Electrons at fillings 1/4, 3/8 and 5/7 of a Landau level that is 90% n = 1 and 10% n = 0, near a stronger dielectric

Spin-polarized electrons on the infinite plane are confined to a Landau level that is 90% n = 1 and 10% n = 0, with ν particles per flux quantum. Lengths are in magnetic lengths ℓ, and energies in e²/ℓ. A half-space with 3 times the host's permittivity begins at distance 0.8, which gives each unit charge an image −0.5. The pair potential is v(r) = 1/r − 0.5/√(r² + 2.56), with transform v̂(k) = 2π(1 − 0.5 exp(−1.6k))/k. The level's form factor is F = 1 − (9/20)x, with x = k². We bound ε, the least interaction energy per particle less the uniform mean field, in this projected model.

Bounds are rounded outwards: lower ones and their terms down, and upper ones (the trial states' energies) up. Gaps and percentages come from the printed numbers.

The guiding centres Rⱼ have a structure factor s = ⟨|Σⱼ exp(ik·Rⱼ)|²⟩/N ≥ 0, averaged over angles and without the mean density's peak. Write x = k² and [f] = ∫s f exp(−x/2) dx. A particle has on average aₘ = 2ν − 2(−1)ᵐ + [Lₘ] ≥ 0 partners of relative angular momentum m, with Laguerre's Lₘ(x). The statistics make aₘ = 0 for even m. Pairs of holes can't be negative in number either, so aₘ ≥ 8 − 4/ν for odd m. With U = (1 − (9/20)x)² v̂/(4π), ε = ε₀ + [U]/2, where ε₀ = −½∫U exp(−x/2) dx = −0.34483, rounded down. Since s ≥ 0, any W ≤ U has [W] ≤ [U]. A certificate is a W whose moment the constraints bound from below. Interval arithmetic proves each inequality for all x > 0.

Those are the pair constraints. For three-fermion operators O, ⟨O†O + OO†⟩ ≥ 0 gives matrix conditions on the same unknowns. T2 is for a pair with odd m and a hole with angular momentum j about it, up to some m + j. Its diagonal is aₘ/4 + [ψ] ≥ 1, where ψ = 2(i!/(i + l)!) xˡ Lᵢ⁽ˡ⁾(x)² exp(−x/2), i = min(m, j) and l = |m − j|. T1 is for three particles, up to some total angular momentum, and starts with 3a₁ + a₃ ≥ 16 − 16/(3ν).

ν = 1/4. Use T2 for m = 1 and j = 2, with ψ = x(2 − x)² exp(−x/2).
W = 0.1202L₀ + 0.03925L₁ + 0.0756L₂ + 0.0064L₃ + 0.0258ψ = 0.24145 − 0.20965x + 0.0948x²/2 − 0.0064x³/6 + 0.0258ψ ≤ U

x | 0.5 | 1 | 2 | 4 | 7.1 | 10.8 | 15
U | 0.3562 | 0.1360 | 0.0034 | 0.1567 | 0.8977 | 2.261 | 4.264
W | 0.1709 | 0.0938 | 0.0032 | 0.1488 | 0.8975 | 2.260 | 4.198

So [W] = 0.3261 − 0.4829ν + 0.0328a₁ + 0.0064a₃ + 0.0258(a₁/4 + [ψ] − 1), and ε ≥ −0.34483 + 0.10268 = −0.24215.

ν = 3/8. Use T2 for m = 1 and j = 2, with ψ = x(2 − x)² exp(−x/2). The optimum with pair constraints alone violates it, with a₁/4 + [ψ] = 0.726.
W = 0.0989L₀ + 0.023775L₁ + 0.0728L₂ + 0.0064L₃ + 0.0183ψ = 0.201875 − 0.188575x + 0.092x²/2 − 0.0064x³/6 + 0.0183ψ ≤ U

x | 0.5 | 1 | 2.6 | 4 | 6.9 | 8.9 | 15
U | 0.3562 | 0.1360 | 0.0086 | 0.1567 | 0.8371 | 1.507 | 4.264
W | 0.1350 | 0.0693 | 0.0085 | 0.1549 | 0.8366 | 1.506 | 4.149

So [W] ≥ 0.16132 + 0.0183(a₁/4 + [ψ] − 1) + 0.0064(3a₁ + a₃ − 16/9), and ε ≥ −0.34483 + 0.08066 = −0.26417.

ν = 5/7.
W = 0.1257L₀ + 0.034L₁ + 0.0852L₂ + 0.0121L₃ = 0.257 − 0.2407x + 0.1215x²/2 − 0.0121x³/6 ≤ U

x | 0.5 | 1 | 2.2 | 4 | 8.5 | 15
U | 0.3562 | 0.1360 | 0.00003 | 0.1567 | 1.362 | 4.264
W | 0.1516 | 0.0750 | 0.00002 | 0.1371 | 1.362 | 3.509

So [W] ≥ 0.07309 + 0.034(a₁ − 12/5) + 0.0121(a₃ − 12/5), and ε ≥ −0.34483 + 0.03654 = −0.30829.

Upper bounds come from Hartree–Fock states. Uniform occupation gives νε₀, and each density wave adds its direct energy less its exchange. One crystal that converged poorly is left out.

State | ν = 1/4 | ν = 3/8 | ν = 5/7
uniform occupation | −0.0862 | −0.1293 | −0.2463
stripes | −0.1927 (period 4.9) | −0.2255 (period 4.7) | −0.2882 (period 4.8)
triangular Wigner crystal | −0.2162 | −0.2353 | −0.2961 (of holes)
triangular crystal of 2-particle bubbles | −0.1791 | −0.2284 | −0.2856 (of holes)
triangular crystal of 3-particle bubbles | −0.1315 | −0.2046 | –

Optimized lower bounds follow, first from the pair constraints up to a given m, and last with one group of them left out.

Constraints | ν = 1/4 | ν = 3/8 | ν = 5/7 | Time
s ≥ 0 alone | −0.3449 | −0.3449 | −0.3449 | –
m ≤ 1 | −0.3449 | −0.3449 | −0.3449 | 0.04 s
m ≤ 3 | −0.2436 | −0.2713 | −0.3083 | 0.05 s
m ≤ 5 | −0.2387 | −0.2697 | −0.3075 | 0.06 s
m ≤ 7 | −0.2387 | −0.2697 | −0.3072 | 0.07 s
m ≤ 11 | −0.2383 | −0.2681 | −0.3071 | 0.09 s
m ≤ 15 | −0.2379 | −0.2677 | −0.3070 | 0.1 s
m ≤ 19 | −0.2378 | −0.2676 | −0.3069 | 0.2 s
pairs and T1 to 15 | −0.2378 | −0.2641 | −0.3069 | 0.3 s
pairs and T2 to 4 | −0.2378 | −0.2653 | −0.3069 | 0.2 s
pairs and T2 to 10 | −0.2364 | −0.2558 | −0.3040 | 0.7 s
pairs and T1 to 15 and T2 to 16 | −0.2333 | −0.2543 | −0.3031 | 1.3 s
m ≤ 19 without the statistics' zeros | −0.2383 | −0.2705 | −0.3073 | –
m ≤ 19 without aₘ ≥ 0 | −0.2524 | −0.2678 | −0.3069 | –
m ≤ 19 without hole pairs | – | – | −0.3097 | –

With gaps relative to the best trial state's gain over uniform occupation:
At ν = 1/4, −0.2333 ≤ ε ≤ −0.2162 (13%); T1 and T2 close 21% of the gap that pairs leave.
At ν = 3/8, −0.2543 ≤ ε ≤ −0.2353 (18%); T1 and T2 close 41% of the gap that pairs leave.
At ν = 5/7, −0.3031 ≤ ε ≤ −0.2961 (14%); T1 and T2 close 35% of the gap that pairs leave.

The first amplitudes at the relaxations' optima are uncertified, and 0 means under 0.0005.

m | 1 | 3 | 5 | 7
pseudopotential Vₘ | 0.282 | 0.184 | 0.126 | 0.102
ν = 1/4: aₘ with pair constraints | 0 | 0 | 0.60 | 5.27
with T1 and T2 | 0 | 0 | 2.29 | 1.11
in the best trial state | 0.06 | 0.54 | 1.42 | 1.78
ν = 3/8: aₘ with pair constraints | 0.45 | 0 | 5.14 | 1.50
with T1 and T2 | 0.28 | 1.51 | 2.60 | 1.50
in the best trial state | 0.46 | 1.80 | 2.13 | 1.34
ν = 5/7: aₘ with pair constraints | 2.40 | 2.40 | 3.49 | 3.83
with T1 and T2 | 2.40 | 2.61 | 3.46 | 2.87
in the best trial state | 2.45 | 2.76 | 3.12 | 3.10